Sharing the field among bonds: the XYZ model in a field on an infinite chain of corner-sharing squares

Each site has a spin ½ with Pauli matrices X, Y, Z, and a string is a product of these. H is the sum of h over all shifts of the site numbers by multiples of 3. Enclose the ground-state energy per cell, e₀, for
  (a) h = −19X₁X₂ − 9Y₁Y₂ − Z₁Z₂ − 19X₁X₃ − 9Y₁Y₃ − Z₁Z₃ − 19X₂X₄ − 9Y₂Y₄ − Z₂Z₄ − 19X₃X₄ − 9Y₃Y₄ − Z₃Z₄ − 48Z₁ − 24Z₂ − 24Z₃
  (b) h = −5X₁X₂ − Y₁Y₂ + Z₁Z₂ − 5X₁X₃ − Y₁Y₃ + Z₁Z₃ − 5X₂X₄ − Y₂Y₄ − Z₂Z₄ − 5X₃X₄ − Y₃Y₄ − Z₃Z₄ − 4Z₁ − 8Z₂ − 8Z₃
  (c) h = −4X₁X₂ + 2Z₁Z₂ − 4X₁X₃ + 2Z₁Z₃ + 3X₂X₄ − 2Y₂Y₄ + 2Z₂Z₄ + 3X₃X₄ − 2Y₃Y₄ + 2Z₃Z₄ − 2Z₁ − 8Z₂ − 8Z₃
  (d) h = −3X₁X₂ + Z₁Z₂ − 3X₁X₃ + Z₁Z₃ − 7X₂X₄ − Y₂Y₄ + Z₂Z₄ − 7X₃X₄ − Y₃Y₄ + Z₃Z₄ − 12Z₁ − 6Z₂ − 6Z₃

Bounds are rounded outwards (lower ones down, upper ones up). Percentages come from the rounded numbers as printed.

(a) Giving each term its own lowest eigenvalue, e₀ ≥ −212. On one bond, ZZ = q = ±1 is conserved, so YY = −qXX and the second Z is q times the first. That leaves two anticommuting strings, so xXX + yYY + zZZ with fields −b and −b′ has the lowest level qz − √((x − qy)² + (b + qb′)²), listed below for q = 1 and then −1. Each site's field may be divided among its bonds so as to raise the total. Split h, up to shifts, into the left sides of
  −19X₁X₂ − 9Y₁Y₂ − Z₁Z₂ − 12Z₁ − 12Z₂ ≥ min(−1 − √(10² + 24²), 1 − √(28² + 0²)) = −27
  −19X₁X₃ − 9Y₁Y₃ − Z₁Z₃ − 12Z₁ − 12Z₃ ≥ −27
  −19X₂X₄ − 9Y₂Y₄ − Z₂Z₄ − 12Z₂ − 12Z₄ ≥ −27
  −19X₃X₄ − 9Y₃Y₄ − Z₃Z₄ − 12Z₃ − 12Z₄ ≥ −27
So e₀ ≥ −108.

Both values of q tie on every bond, as these fields are tuned to make a product state exact. With ⟨Z⟩ = 2/3 and ⟨X⟩ = √5/3 on every site, ⟨h⟩ = −76·(5/9) − 4·(4/9) − 96·(2/3) = −108. The bounds meet, so e₀ = −108.

(b) Term by term, e₀ ≥ −48. Split h, up to shifts, into the left sides of
  −5X₁X₂ − Y₁Y₂ + Z₁Z₂ − (5/2)Z₁ − 5Z₂ ≥ min(1 − √(4² + (15/2)²), −1 − √(6² + (5/2)²)) = −15/2
  −5X₁X₃ − Y₁Y₃ + Z₁Z₃ − (5/2)Z₁ − 5Z₃ ≥ −15/2
  −5X₂X₄ − Y₂Y₄ − Z₂Z₄ − 3Z₂ + (1/2)Z₄ ≥ min(−1 − √(4² + (5/2)²), 1 − √(6² + (7/2)²)) = 1 − √193/2
  −5X₃X₄ − Y₃Y₄ − Z₃Z₄ − 3Z₃ + (1/2)Z₄ ≥ 1 − √193/2
So e₀ ≥ −13 − √193 ≥ −26.8925.

For an upper bound, take these blocks side by side (unnormalized, with Z = 1 on ↑), repeated every three sites:
  6|↑↑⟩ − 3|↑↓⟩ − 5|↓↑⟩ + 2|↓↓⟩ on sites 1 and 2, with ⟨X₁⟩ = −36/37, ⟨Y₁⟩ = ⟨Y₂⟩ = 0, ⟨Z₁⟩ = 8/37, ⟨X₂⟩ = −28/37, ⟨Z₂⟩ = 24/37, ⟨X₁X₂⟩ = 27/37, ⟨Y₁Y₂⟩ = ⟨Z₁Z₂⟩ = 3/37
  2|↑⟩ − |↓⟩ on site 3, with ⟨X₃⟩ = −4/5, ⟨Y₃⟩ = 0, ⟨Z₃⟩ = 3/5
A term's mean is the product of its parts' means in the blocks. This gives ⟨h⟩ = −5·(27/37) − 3/37 + 3/37 − 5·(−36/37)·(−4/5) + (8/37)·(3/5) − 5·(−28/37)·(−36/37) − (24/37)·(8/37) − 5·(−4/5)·(−36/37) − (3/5)·(8/37) − 4·(8/37) − 8·(24/37) − 8·(3/5) ≤ −26.1082.

Hence −26.8925 ≤ e₀ ≤ −26.1082, a gap of 3.0% of the trial energy's depth below the spectrum's mean (at 0). A ring of 12 sites gives −26.180 (uncertified).

(c) Term by term, e₀ ≥ −44. Split h, up to shifts, into the left sides of
  −4X₁X₂ + 2Z₁Z₂ − (1/2)Z₁ − 6Z₂ ≥ min(2 − √(4² + (13/2)²), −2 − √(4² + (11/2)²)) = −2 − √185/2
  −4X₁X₃ + 2Z₁Z₃ − (1/2)Z₁ − 6Z₃ ≥ −2 − √185/2
  3X₂X₄ − 2Y₂Y₄ + 2Z₂Z₄ − 2Z₂ − (1/2)Z₄ ≥ min(2 − √(5² + (5/2)²), −2 − √(1² + (3/2)²)) = −2 − √13/2
  3X₃X₄ − 2Y₃Y₄ + 2Z₃Z₄ − 2Z₃ − (1/2)Z₄ ≥ −2 − √13/2
So e₀ ≥ −8 − √13 − √185 ≥ −25.2071.

For an upper bound, take the state, repeated every three sites:
  |↑↑↓⟩ + |↑↓↑⟩ + 7|↓↑↑⟩ on sites 1, 2 and 3, with ⟨X₁⟩ = ⟨Y₁⟩ = ⟨X₂⟩ = ⟨Y₂⟩ = ⟨X₃⟩ = ⟨Y₃⟩ = 0, ⟨Z₁⟩ = −47/51, ⟨Z₂⟩ = ⟨Z₃⟩ = 49/51, ⟨X₁X₂⟩ = ⟨X₁X₃⟩ = 14/51, ⟨Z₁Z₂⟩ = ⟨Z₁Z₃⟩ = −49/51
This gives ⟨h⟩ = −4·(14/51) + 2·(−49/51) − 4·(14/51) + 2·(−49/51) + 2·(49/51)·(−47/51) + 2·(49/51)·(−47/51) − 2·(−47/51) − 8·(49/51) − 8·(49/51) ≤ −23.1103.

Hence −25.2071 ≤ e₀ ≤ −23.1103, a gap of 9.1% of the trial energy's depth below the spectrum's mean (at 0). A ring of 12 sites gives −23.504.

(d) Term by term, e₀ ≥ −50. Split h, up to shifts, into the left sides of
  −3X₁X₂ + Z₁Z₂ − 2Z₁ − 2Z₂ ≥ min(1 − √(3² + 4²), −1 − √(3² + 0²)) = −4
  −3X₁X₃ + Z₁Z₃ − 2Z₁ − 2Z₃ ≥ −4
  −7X₂X₄ − Y₂Y₄ + Z₂Z₄ − 4Z₂ − 4Z₄ ≥ min(1 − √(6² + 8²), −1 − √(8² + 0²)) = −9
  −7X₃X₄ − Y₃Y₄ + Z₃Z₄ − 4Z₃ − 4Z₄ ≥ −9
So e₀ ≥ −26.

With ⟨Z⟩ = 1/2 and ⟨X⟩ = √3/2 on every site, ⟨h⟩ = −20·(3/4) + 4·(1/4) − 24·(1/2) = −26. The bounds meet, so e₀ = −26.